Casimir bounds for a Heisenberg magnet on an octahedron

Site i has spin sᵢ and spin vector Sᵢ (ħ = 1). Enclose the lowest eigenvalue E₀ of
  (a) H = 3S₁·S₂ + 3S₁·S₃ + 3S₁·S₄ + 3S₁·S₅ + 2S₂·S₃ + 2S₂·S₄ + 2S₂·S₆ + 2S₃·S₅ + 2S₃·S₆ + 2S₄·S₅ + 2S₄·S₆ + 2S₅·S₆, with all spins 1/2
  (b) H = 2S₁·S₂ + S₁·S₃ + 2S₁·S₄ + S₁·S₅ + 2S₂·S₃ + S₂·S₄ + S₂·S₆ + S₃·S₅ + 2S₃·S₆ + 2S₄·S₅ + S₄·S₆ + 2S₅·S₆, with all spins 1/2

(a) Giving each term its own lowest eigenvalue, E₀ ≥ −21. Larger blocks can do better, and the addition of angular momenta solves some of them.

If the spins of two groups of sites add up to p ≥ q, the scalar product of their spin vectors is at least −q(p + 1). Allowing stars (a site with some of its neighbours), write H as the sum of the left sides in
  2S₁·(S₂ + S₃ + S₄ + S₅) ≥ −2·(1/2)·3 = −3
  S₂·(S₁ + S₃ + S₄ + S₆) ≥ −(1/2)·3 = −3/2
  S₃·(S₁ + S₂ + S₅ + S₆) ≥ −3/2
  S₄·(S₁ + S₂ + S₅ + S₆) ≥ −3/2
  S₅·(S₁ + S₃ + S₄ + S₆) ≥ −3/2
  S₆·(S₂ + S₃ + S₄ + S₅) ≥ −3/2
The shared terms add up: 2 + 1 = 3 for S₁·S₂, S₁·S₃, S₁·S₄, S₁·S₅; 1 + 1 = 2 for S₂·S₃, S₂·S₄, S₂·S₆, S₃·S₅, S₃·S₆, S₄·S₅, S₄·S₆, S₅·S₆. So E₀ ≥ −21/2 = −10.5.

Over all pairs of a group with total spin S, Σ Sᵢ·Sⱼ = [S(S+1) − Σ sᵢ(sᵢ+1)]/2. Allowing fully connected groups, write H as the sum of the left sides in
  S₁·(S₂ + S₃ + S₄ + S₅) ≥ −3/2
  2[S₁·S₂ + S₁·S₄ + S₂·S₄] ≥ 2(3/4 − 3·(3/4))/2 = −3/2
  2[S₁·S₃ + S₁·S₅ + S₃·S₅] ≥ −3/2
  2[S₂·S₃ + S₂·S₆ + S₃·S₆] ≥ −3/2
  2[S₄·S₅ + S₄·S₆ + S₅·S₆] ≥ −3/2
Here 1 + 2 = 3 for S₁·S₂, S₁·S₃, S₁·S₄, S₁·S₅. So E₀ ≥ −15/2 = −7.5. Allowing bipartite blocks (two groups with every bond between them) gains nothing.

For an upper bound, take a − b, where a = (1,2)(3,5)(4,6), b = (1,3)(2,4)(5,6) are products of singlets (↑↓ − ↓↑)/√2. Between two of them, Sᵢ·Sⱼ is −3/4 or 3/4 times the overlap if their bonds link i to j in an odd or even number of steps, and otherwise 0. So
  ⟨a|H|a⟩ = (3/4)(−3 − 2 − 2) = −21/4
  ⟨a|b⟩ = 1/4, ⟨a|H|b⟩ = (3/16)(−3 − 3 + 3 + 3 + 2 − 2 + 2 − 2 + 2 + 2 − 2 − 2) = 0
  ⟨b|H|b⟩ = (3/4)(−3 − 2 − 2) = −21/4
and ⟨H⟩ = [−21/4 − 21/4]/[1 − 2·(1/4) + 1] = −7.

Hence −7.5 ≤ E₀ ≤ −7, a gap of 7.1% of the trial energy's depth below the spectrum's mean (at 0). Numerically (uncertified) E₀ ≈ −7.0000, so the lower bound has all of the slack.

(b) Term by term, E₀ ≥ −27/2.

Allowing stars, write H as the sum of the left sides in
  (1/2)S₁·(S₂ + S₃ + S₄ + S₅) ≥ −(1/2)·(1/2)·3 = −3/4
  S₂·(S₁ + S₃) ≥ −(1/2)·2 = −1
  (1/2)S₂·(S₁ + S₃ + S₄ + S₆) ≥ −3/4
  (1/2)S₃·(S₁ + S₂ + S₅ + S₆) ≥ −3/4
  S₄·(S₁ + S₅) ≥ −1
  (1/2)S₄·(S₁ + S₂ + S₅ + S₆) ≥ −3/4
  (1/2)S₅·(S₁ + S₃ + S₄ + S₆) ≥ −3/4
  S₆·(S₃ + S₅) ≥ −1
  (1/2)S₆·(S₂ + S₃ + S₄ + S₅) ≥ −3/4
Here 1/2 + 1 + 1/2 = 2 for S₁·S₂, S₁·S₄, S₃·S₆, S₅·S₆; 1/2 + 1/2 = 1 for S₁·S₃, S₁·S₅, S₂·S₄, S₂·S₆, S₃·S₅, S₄·S₆; 1 + 1/2 + 1/2 = 2 for S₂·S₃, S₄·S₅. So E₀ ≥ −15/2 = −7.5.

Allowing fully connected groups, write H as the sum of the left sides in
  S₁·S₂ + S₁·S₃ + S₂·S₃ ≥ (3/4 − 3·(3/4))/2 = −3/4
  S₁·S₂ + S₁·S₄ + S₂·S₄ ≥ −3/4
  S₁·S₄ + S₁·S₅ + S₄·S₅ ≥ −3/4
  S₂·S₃ + S₂·S₆ + S₃·S₆ ≥ −3/4
  S₃·S₅ + S₃·S₆ + S₅·S₆ ≥ −3/4
  S₄·S₅ + S₄·S₆ + S₅·S₆ ≥ −3/4
Here 1 + 1 = 2 for S₁·S₂, S₂·S₃, S₁·S₄, S₄·S₅, S₃·S₆, S₅·S₆. So E₀ ≥ −9/2 = −4.5.

For an upper bound, take the state with
  the singlets S₁·S₄ = S₂·S₃ = S₅·S₆ = −3/4
A bond between separate factors of the state gives ⟨Sᵢᶻ⟩⟨Sⱼᶻ⟩. This gives ⟨H⟩ = 2·(−3/4) + 2·(−3/4) + 2·(−3/4) = −9/2 = −4.5. The bounds meet, so E₀ = −9/2 = −4.5.